Antiferromagnetic spin-1 bosons on the Kekulé honeycomb lattice at filling 1

Each site of the infinite Kekulé honeycomb lattice (disjoint hexagons, joined by link bonds) holds any number of spin-1 bosons, with Cartesian components a, b, c, total number n and total spin S. A site has 2 hexagon bonds and 1 link bond.
H = −Σ_hexagon K_ij − ¼ Σ_link K_ij + Σ u_i, with K_ij = a_i†a_j + b_i†b_j + c_i†c_j + h.c. and u = 2n(n − 1) + ½(S² − 2n).
Bound e, the lowest energy per site at mean density ⟨n⟩ = 1.

Bounds and percentage ranges are rounded outwards (lower ends down, upper ends up). Gaps and other percentages come from the printed numbers.

Anderson's bound writes H as a sum of overlapping cluster Hamiltonians h, each at least its lowest level. Single bonds need no chemical potential here. Each h conserves N = Σ n, so small N can be diagonalized (levels at or near the minimum are rounded down, to certified floors). For the tail of large N, h is bounded by a sum of one-site floors, since ±K_ij ≤ n_i + n_j, and S² ≥ 0 gives u ≥ −3n + 2n².
A hexagon bond has h = −K₁₂ + (4/9)(u₁ + u₂). For N = 0…4 the lowest levels are 0, −1, −1.6044, −1.169, −0.308. For whole n the floor is (8/9)n² − (7/3)n ≥ 2n − 46/9 on each end, so h ≥ 2N − 92/9, which is at least −0.2223 from N = 5 on.
A link bond has 1/4 times the h of a hexagon bond.
So e ≥ −1.6044 + 1/2 × (−0.4011) ≥ −1.805.

Trial states bound e from above. The best Gutzwiller product of one-site states that was found has probabilities P(0), P(1), … ≈ 0.223, 0.569, 0.192, 0.015, 0.001, <0.001, … with a condensate amplitude of 0.90. From its unrounded amplitudes, on-site energy 0.7783 and hopping −1.8239 give e ≤ −1.045. Products of clusters of 2 sites, holding 1/2 of the hexagon bonds, give −1.097.

In the table, a cluster's bonds first have equal weights within a class, each with its share of its ends. Then each u, n and bond gets its own weight. The chemical potential is optimized for every entry. Sectors up to the listed N (lower for a row's smaller clusters) are certified one by one, on symmetric states, which hold the lowest level by Perron–Frobenius. A star is all the bonds at one site. An asterisk means that the tail's floor is reached, so a higher N could do better. Gaps from the reweighted bounds to −1.097 are relative to T = 1.83, the size of the hopping energy in the cluster product.
clusters | sites | N ≤ | states in the largest sector | e ≥ (equal) | e ≥ (reweighted) | gap | seconds
bonds | 2, 2 | 11 | 2184 | −1.805 | −1.805 | 39% | 0.5
pairs of adjacent bonds of one class + link bonds | 3, 2 | 8 | 6582 | −1.503 | −1.488 | 21% | 0.7
stars | 4 | 10 | 181974 | −1.406 | −1.400* | 17% | 36

For the stars, leaving the weights of n or of u unoptimized gives −1.403 or −1.406. With all weights free, also making equivalent sites agree on every P(n) up to n = 4 gives −1.397. Thus −1.397 ≤ e ≤ −1.097, and the Gutzwiller bound is too high by 2.8% to 20% of T.

With the hopping scaled by s, using reweighted pairs of adjacent bonds of one class + link bonds:
s | e ≥ | Gutzwiller e ≤
1/4 | −0.157 | −0.004
1/2 | −0.535 | −0.235
3/4 | −0.995 | −0.609
5/4 | −2.000 | −1.516
3/2 | −2.525 | −2.007
2 | −3.598 | −3.030
As e is concave in s, the true hopping energy at s = 1 is at least (−3.598 + 1.097)/1 = −2.501 and at most (−1.097 + 0.157)/0.75 < −1.253.